Lowest level of a polyomino of 17 squares with attractive walls

· · A B C
· D E F G
H I J K ·
L M N O ·
P Q · · ·

In the union of these 17 unit squares, a particle has the energy ∫|∇ψ|² + ∮αψ², so that ∂ψ/∂n + αψ = 0 on the boundary. Here α = −0.5 on every wall. Bound the lowest eigenvalue λ, in the continuum. How does λ respond to a change of one wall?

Bounds are rounded outwards (lower ones down, upper ones up). Gaps come from the printed bounds.

A constant ψ gives λ ≤ (−0.5×20)/17 = −10/17. Along a straight run of squares, the energy per unit probability is at least the lowest level of an interval with the same length and end coefficients.

direction | runs | length | α at the ends | level ≥
along x | ABC | 3 | −0.5, −0.5 | −0.4358
along x | DEFG, HIJK, LMNO | 4 | −0.5, −0.5 | −0.3599
along x | PQ | 2 | −0.5, −0.5 | −0.5956
along y | AEJN, BFKO, DIMQ | 4 | −0.5, −0.5 | −0.3599
along y | CG | 2 | −0.5, −0.5 | −0.5956
along y | HLP | 3 | −0.5, −0.5 | −0.4358

No square's two runs are cheaper than C's, so slicing gives λ ≥ −1.0314.

From above, try a piecewise bilinear ψ with these corner values:

 ·  · 15 11 13 20
 · 12  9  7  9 14
15  9  6  6  9 18
11  7  6  6  9  ·
13  9  9  9 13  ·
20 14 18  ·  ·  ·

Summed over A to Q, ∫|∇ψ|² = (208 + 120 + 370 + 108 + 34 + 40 + 334 + 208 + 34 + 0 + 54 + 120 + 40 + 54 + 148 + 370 + 334)/6 = 1288/3 and ∫ψ² = (4072 + 3660 + 7240 + 2970 + 1780 + 2182 + 5788 + 4072 + 1780 + 1296 + 2052 + 3660 + 2182 + 2052 + 3154 + 7240 + 5788)/36 = 15242/9. The integral of ψ² is 10744/3 where α = −0.5. So λ ≤ −6126/7621 ≤ −0.8038.

Hersch's method gives each shared edge its own number p, and adds p∫ψ² over that edge to the energy on one side and −p∫ψ² on the other, which changes nothing in total. Each square then separates into intervals with these Robin coefficients at their ends (α at walls), and λ is at least the lowest square's level. The table gives each interval's two coefficients and its ground state, with rounded constants and coordinates measured within the square, and adds up the exact levels, each rounded down.

square | x ends: ground state | y ends: ground state | level ≥
A | (−0.5, −0.01): cosh(0.777(1−x) − 0.013) | (0.519, −0.5): sinh(0.489y + 1.8) | −0.6038 − 0.2391 = −0.8429
B | (0.01, −0.372): cosh(0.644x + 0.016) | (0.221, −0.5): cosh(0.654y + 0.35) | −0.4144 − 0.4283 = −0.8427
C | (0.372, −0.5): cosh(0.572x + 0.78) | (0.102, −0.5): cosh(0.718y + 0.14) | −0.3277 − 0.5151 = −0.8428
D | (−0.5, 0.231): cosh(0.649(1−x) + 0.37) | (0.231, −0.5): cosh(0.649y + 0.37) | −0.4213 − 0.4213 = −0.8426
E | (−0.231, −0.105): cosh(0.592(1−x) − 0.18) | (0.17, −0.519): cosh(0.702y + 0.25) | −0.3501 − 0.4928 = −0.8429
F | (0.105, −0.661): cosh(0.872x + 0.12) | (0.179, −0.221): cosh(0.288y + 0.73) | −0.7596 − 0.0828 = −0.8424
G | (0.661, −0.5): sinh(0.401x + 0.70) | (−0.5, −0.102): cosh(0.826(1−y) − 0.12) | −0.1610 − 0.6821 = −0.8431
H | (−0.5, 0.519): sinh(0.489(1−x) + 1.8) | (−0.01, −0.5): cosh(0.777y − 0.013) | −0.2391 − 0.6038 = −0.8429
I | (−0.519, 0.17): cosh(0.702(1−x) + 0.25) | (−0.105, −0.231): cosh(0.592y − 0.18) | −0.4928 − 0.3501 = −0.8429
J | (−0.17, −0.236): cosh(0.649x − 0.27) | (−0.236, −0.17): cosh(0.649(1−y) − 0.27) | −0.4214 − 0.4214 = −0.8428
K | (0.236, −0.5): cosh(0.646x + 0.38) | (−0.231, −0.179): cosh(0.652(1−y) − 0.28) | −0.4178 − 0.4252 = −0.8430
L | (−0.5, 0.221): cosh(0.654(1−x) + 0.35) | (−0.372, 0.01): cosh(0.644(1−y) + 0.016) | −0.4283 − 0.4144 = −0.8427
M | (−0.221, 0.179): cosh(0.288(1−x) + 0.73) | (−0.661, 0.105): cosh(0.872(1−y) + 0.12) | −0.0828 − 0.7596 = −0.8424
N | (−0.179, −0.231): cosh(0.652x − 0.28) | (−0.5, 0.236): cosh(0.646(1−y) + 0.38) | −0.4252 − 0.4178 = −0.8430
O | (0.231, −0.5): cosh(0.649x + 0.37) | (−0.5, 0.231): cosh(0.649(1−y) + 0.37) | −0.4213 − 0.4213 = −0.8426
P | (−0.5, 0.102): cosh(0.718(1−x) + 0.14) | (−0.5, 0.372): cosh(0.572(1−y) + 0.78) | −0.5151 − 0.3277 = −0.8428
Q | (−0.102, −0.5): cosh(0.826x − 0.12) | (−0.5, 0.661): sinh(0.401(1−y) + 0.70) | −0.6821 − 0.1610 = −0.8431

Hence λ ≥ −0.8431, set by G and Q. Subdividing tightens this. Each row below uses the optimal p on its grid for the lower bound, and Rayleigh–Ritz with piecewise biquadratic functions for the upper one. Graded parts grow as 1:3:5:… from both ends.

parts per side | numbers p | functions | lower | upper | gap/(−upper) | time
1 | 24 | 89 | −0.8428 | −0.8372 | 0.67% | 10 ms
2 equal | 116 | 313 | −0.8398 | −0.8378 | 0.24% | 20 ms
4 graded | 504 | 1169 | −0.83866 | −0.83805 | 0.073% | 60 ms
8 graded | 2096 | 4513 | −0.83827 | −0.83810 | 0.020% | 0.2 s
16 graded | 8544 | 17729 | −0.838152 | −0.838110 | 0.0050% | 1.0 s

With a single wall changed, the same two methods give these enclosures of λ, for seven of the twelve walls.

wall | α | lower | upper
right of CG | −0.5 → 0 | −0.8019 | −0.8017
right of Q | −0.5 → 0 | −0.8110 | −0.8108
top of D | −0.5 → 0 | −0.8195 | −0.8193
left of A | −0.5 → 0 | −0.8162 | −0.8160
top of ABC | −0.5 → 0 | −0.7970 | −0.7967
top of H | −0.5 → 0 | −0.8162 | −0.8160
left of D | −0.5 → 0 | −0.8195 | −0.8193